Consistent marginals for the spin-½ compass J₁–J₂ chain with a field along z

Each site n ∈ ℤ has a spin Sₙ of length ½ (ħ = 1), and

H = Σₙ [SˣₙSˣₙ₊₁ + SᶻₙSᶻₙ₊₂ − 0.5 Sᶻₙ].

Bound the ground-state energy per site, e, by requiring a cluster's density matrix to look translation invariant.

Gaps and percentages come from the printed, rounded numbers, unless stated otherwise.

On S₁…S₅, sharing each term equally among its copies gives

K = (1/4) (Sˣ₁Sˣ₂ + Sˣ₂Sˣ₃ + Sˣ₃Sˣ₄ + Sˣ₄Sˣ₅) + (1/3) (Sᶻ₁Sᶻ₃ + Sᶻ₂Sᶻ₄ + Sᶻ₃Sᶻ₅) − (1/10) (Sᶻ₁ + Sᶻ₂ + Sᶻ₃ + Sᶻ₄ + Sᶻ₅),

whose translates add up to H. The sectors of K begin at −0.3679 for even parity of the number of steps down from all spins up and −0.327 for odd. So e ≥ −0.3679 (bounds are verified and rounded outwards). Averaged over translations, the true state has the same reduced density matrix (marginal) on S₁…S₄ and S₂…S₅, and minimizing ⟨K⟩ under that condition raises the bound to −0.3234. To see what matters, each row below requires one more operator to have the same mean on all its copies in the cluster. Each was picked for its gain and simplicity, from up to 13 tried at that step.

operator | copies' means in the previous optimal density matrix | e ≥ | part of the full gain so far | lost if only this row is dropped (from unrounded values)
Sᶻₙ | 0.41, 0.03, −0.32, 0.03, 0.41 | −0.3348 | 74% | 57%
SˣₙSˣₙ₊₂ | 0.193, 0.235, 0.193 | −0.3319 | 81% | 19%
SˣₙSˣₙ₊₁ | −0.199, −0.177, −0.177, −0.199 | −0.3285 | 89% | 9%
SˣₙSᶻₙ₊₁Sˣₙ₊₂ | 0.020, −0.006, 0.020 | −0.3257 | 95% | 7%
SᶻₙSᶻₙ₊₂ | −0.097, −0.107, −0.097 | −0.3254 | 96% | 0.7%

The multipliers of these conditions add terms that cancel between translates. Rounded, they give the certificate

K′ = 0.08 Sˣ₁Sˣ₂ + 0.42 Sˣ₂Sˣ₃ + 0.42 Sˣ₃Sˣ₄ + 0.08 Sˣ₄Sˣ₅ + 0.365 Sᶻ₁Sᶻ₃ + 0.27 Sᶻ₂Sᶻ₄ + 0.365 Sᶻ₃Sᶻ₅ − 0.075 Sᶻ₁ − 0.08 Sᶻ₂ − 0.19 Sᶻ₃ − 0.08 Sᶻ₄ − 0.075 Sᶻ₅ − 0.12 Sˣ₁Sˣ₃ + 0.24 Sˣ₂Sˣ₄ − 0.12 Sˣ₃Sˣ₅ + 0.075 Sˣ₁Sᶻ₂Sˣ₃ − 0.15 Sˣ₂Sᶻ₃Sˣ₄ + 0.075 Sˣ₃Sᶻ₄Sˣ₅.

The sectors of K′ begin at −0.3274 for even parity and −0.324 for odd. So e ≥ −0.3274. The last row's −0.3254 uses the multipliers before rounding, and the full −0.3234 uses all the conditions, in separate certificates.

Matrix-product states of bond dimension χ give e ≤ −0.298 (χ = 2), −0.3113 (χ = 4) and −0.3116 (χ = 8 to 32). The best product state found has −0.2813, so the correlation energy is about 0.0303. The table's three lower bounds impose no condition, equal means for the terms of H, and equal marginals. The gap from the third to −0.3116 is given relative to the correlation energy.

cluster | states | no condition | terms of H | marginals | gap | time
S₁S₂S₃ | 8 | −0.421 | −0.371 | −0.371 | 196% | 0.03 s
S₁…S₄ | 16 | −0.364 | −0.363 | −0.363 | 170% | 0.03 s
S₁…S₅ | 32 | −0.3679 | −0.3342 | −0.3234 | 39% | 0.04 s
S₁…S₆ | 64 | −0.375 | −0.3254 | −0.3208 | 30% | 0.1 s
S₁…S₇ | 128 | −0.339 | −0.3203 | −0.3170 | 18% | 0.6 s

Hence −0.3170 ≤ e ≤ −0.3116. The lower bound comes from the marginals on S₁…S₇, by a separate certificate that is not printed. On S₁…S₇, operators outside H close 38% of the gap left at −0.3203.

uncertified mean | optimum on 5 spins | on 7 | trial state
SˣₙSˣₙ₊₁ | −0.181 | −0.181 | −0.201
SᶻₙSᶻₙ₊₂ | −0.101 | −0.097 | −0.060
Sᶻₙ | 0.082 | 0.077 | 0.102
SˣₙSˣₙ₊₂ | 0.192 | 0.187 | 0.208
SˣₙSᶻₙ₊₁Sˣₙ₊₂ | 0.013 | 0.015 | 0.021

The optimum has entropy 1.40 bits on S₁…S₅ but 1.69 on S₁…S₄, a drop that no translation-invariant state can have. On S₁…S₇ the drop is 0.55 bits.

With coefficient g on O = Sᶻₙ, equal marginals within S₁…S₆ and freshly optimized trial states with χ ≤ 16 give:

g | e ≥ | e ≤ | product state | gap | ⟨O⟩ at the optimum | in the trial state
−0.25 | −0.308 | −0.293 | −0.258 | 43% | 0.030 | 0.047
−0.5 | −0.3208 | −0.3116 | −0.2813 | 30% | 0.082 | 0.102
−0.75 | −0.3496 | −0.3446 | −0.3203 | 21% | 0.150 | 0.163
−1 | −0.3959 | −0.3936 | −0.3750 | 12% | 0.221 | 0.230
−1.5 | −0.5568 | −0.5557 | −0.5313 | 4.5% | 0.411 | 0.416